A particle in a floor plan of eleven rectangles

· · A ·
B C D E
F G H I
J K · ·

The columns are 2, 2, 4 and 3 wide, and the rows, from the top, 1, 4, 2 and 4 high. Bound the lowest eigenvalue λ of the continuum −∇² in the lettered region, with ψ = 0 on its walls. Then bound the probabilities of some well-occupied rectangles.

Bounds, including those on probabilities, are rounded outwards (lower ones down, upper ones up). Gaps and the probabilities' ranges come from the printed bounds.

Enlarging the region lowers λ, so the enclosing 11×11 box gives λ ≥ π²(1/121 + 1/121) ≥ 0.1631. Rounding it into a disc of the same area 86 also lowers it (Faber–Krahn), so λ ≥ 2.4048²π/86 ≥ 0.2112. Along a wall-to-wall chord of length ℓ, the kinetic energy is at least π²/ℓ² per unit probability. Summed over the axis-parallel chords through a point, 1/ℓ² is 1/121 + 1/100 = 221/12100 in B, C, F and G; 1/121 + 1/49 = 170/5929 in D and H; 1/121 + 1/36 = 157/4356 in E and I; 1/100 + 1/16 = 29/400 in J and K; 1/49 + 1/16 = 65/784 in A. So λ ≥ 221π²/12100 ≥ 0.1802.

The inscribed 11×6 rectangle BCDEFGHI gives λ ≤ 157π²/4356 ≤ 0.3558. A better trial state mixes the normalized ground states of three rectangles, each extended by zero: u₁ on BCDEFGHI (11×6, level 0.3558), u₂ on BCFGJK (4×10, level 0.7156) and u₃ on ADH (4×7, level 0.8183). Where they overlap, (∫uᵢuⱼ, ∫∇uᵢ·∇uⱼ) is (0.294, 0.0532) for u₁u₂; (0.710, 0.201) for u₁u₃. These are rounded to the safe side, and ψ = 20u₁ + 3u₂ + 2u₃ has ∫ψ² ≥ 505.08 and ∫|∇ψ|² ≤ 174.4976, so λ ≤ 0.3455.

Hersch's method gives each shared edge its own number p, and adds p∫ψ² over that edge to the energy on one side and −p∫ψ² on the other, which changes nothing in total. Each rectangle then separates into intervals with these Robin coefficients at their ends (∞ at walls), and λ is at least the lowest rectangle's level. The table gives each interval's two coefficients and its ground state, with rounded constants and coordinates measured within the rectangle, and adds up the exact levels, each rounded down.

rectangle | x ends: ground state | y ends: ground state | level ≥
A | (∞, ∞): sin(πx/4) | (−1.1, ∞): sinh(0.553(1−y)) | 0.616 − 0.307 = 0.309
B | (∞, −0.43): sin(0.320x) | (0.09, ∞): sin(0.443(4−y)) | 0.102 + 0.196 = 0.298
C | (0.43, −0.15): sin(0.252x + 0.53) | (0.18, ∞): sin(0.482(4−y)) | 0.063 + 0.232 = 0.295
D | (0.15, 0.33): cos(0.314x − 0.45) | (0.29, 1.1): sin(0.442(4−y) + 0.38) | 0.098 + 0.195 = 0.293
E | (−0.33, ∞): sin(0.0577(3−x)) | (0.38, ∞): sin(0.545(4−y)) | 0.003 + 0.296 = 0.299
F | (∞, −0.35): sin(0.460x) | (0.36, −0.09): cos(0.294y − 0.89) | 0.211 + 0.086 = 0.297
G | (0.35, 0.1): cos(0.444x − 0.67) | (0.72, −0.18): sin(0.320y + 0.42) | 0.197 + 0.102 = 0.299
H | (−0.1, 0.2): sin(0.0664(4−x) + 0.32) | (∞, −0.29): sin(0.538y) | 0.004 + 0.289 = 0.293
I | (−0.2, ∞): sin(0.351(3−x)) | (∞, −0.38): sin(0.414y) | 0.123 + 0.171 = 0.294
J | (∞, −0.21): sin(0.623x) | (∞, −0.36): sinh(0.300y) | 0.387 − 0.091 = 0.296
K | (0.21, ∞): sin(0.900(2−x)) | (∞, −0.72): sinh(0.715y) | 0.810 − 0.512 = 0.298

Hence λ ≥ 0.293, set by D and H. Subdividing tightens this. Each row below uses the optimal p on its grid for the lower bound, and Rayleigh–Ritz with piecewise biquadratic functions for the upper one. Graded parts grow as 1:3:5:… from both ends.

parts per side | numbers p | functions | lower | upper | gap/upper | time
1 | 14 | 29 | 0.295 | 0.315 | 6.3% | 7 ms
2 equal | 72 | 145 | 0.300 | 0.312 | 3.8% | 20 ms
4 equal | 320 | 641 | 0.3050 | 0.3106 | 1.8% | 40 ms
8 equal | 1344 | 2689 | 0.3075 | 0.3101 | 0.84% | 0.1 s
8 graded | 1344 | 2689 | 0.3086 | 0.3099 | 0.42% | 0.1 s
16 graded | 5504 | 11009 | 0.30946 | 0.30981 | 0.11% | 0.7 s

The certificate's 0.293 closes 83% of the gap between Faber–Krahn's 0.2112 and the upper bound 0.30981.

Add a potential ±v where the ground state has probability P. As a trial state it gives λ(±v) ≤ λ ± vP, so with λ ≤ 0.30981, Hersch's lower bounds on λ(+v) and λ(−v) confine P.

place | v | λ(+v) ≥ | λ(−v) ≥ | proved range of P | best trial state
D | 0.05 | 0.33424 | 0.28247 | 48.8% to 54.7% | 51.8%
C | 0.05 | 0.31703 | 0.30053 | 14.4% to 18.6% | 16.5%
H | 0.1 | 0.31917 | 0.29806 | 9.3% to 11.8% | 10.5%
E | 0.05 | 0.31272 | 0.30523 | 5.8% to 9.2% | 7.5%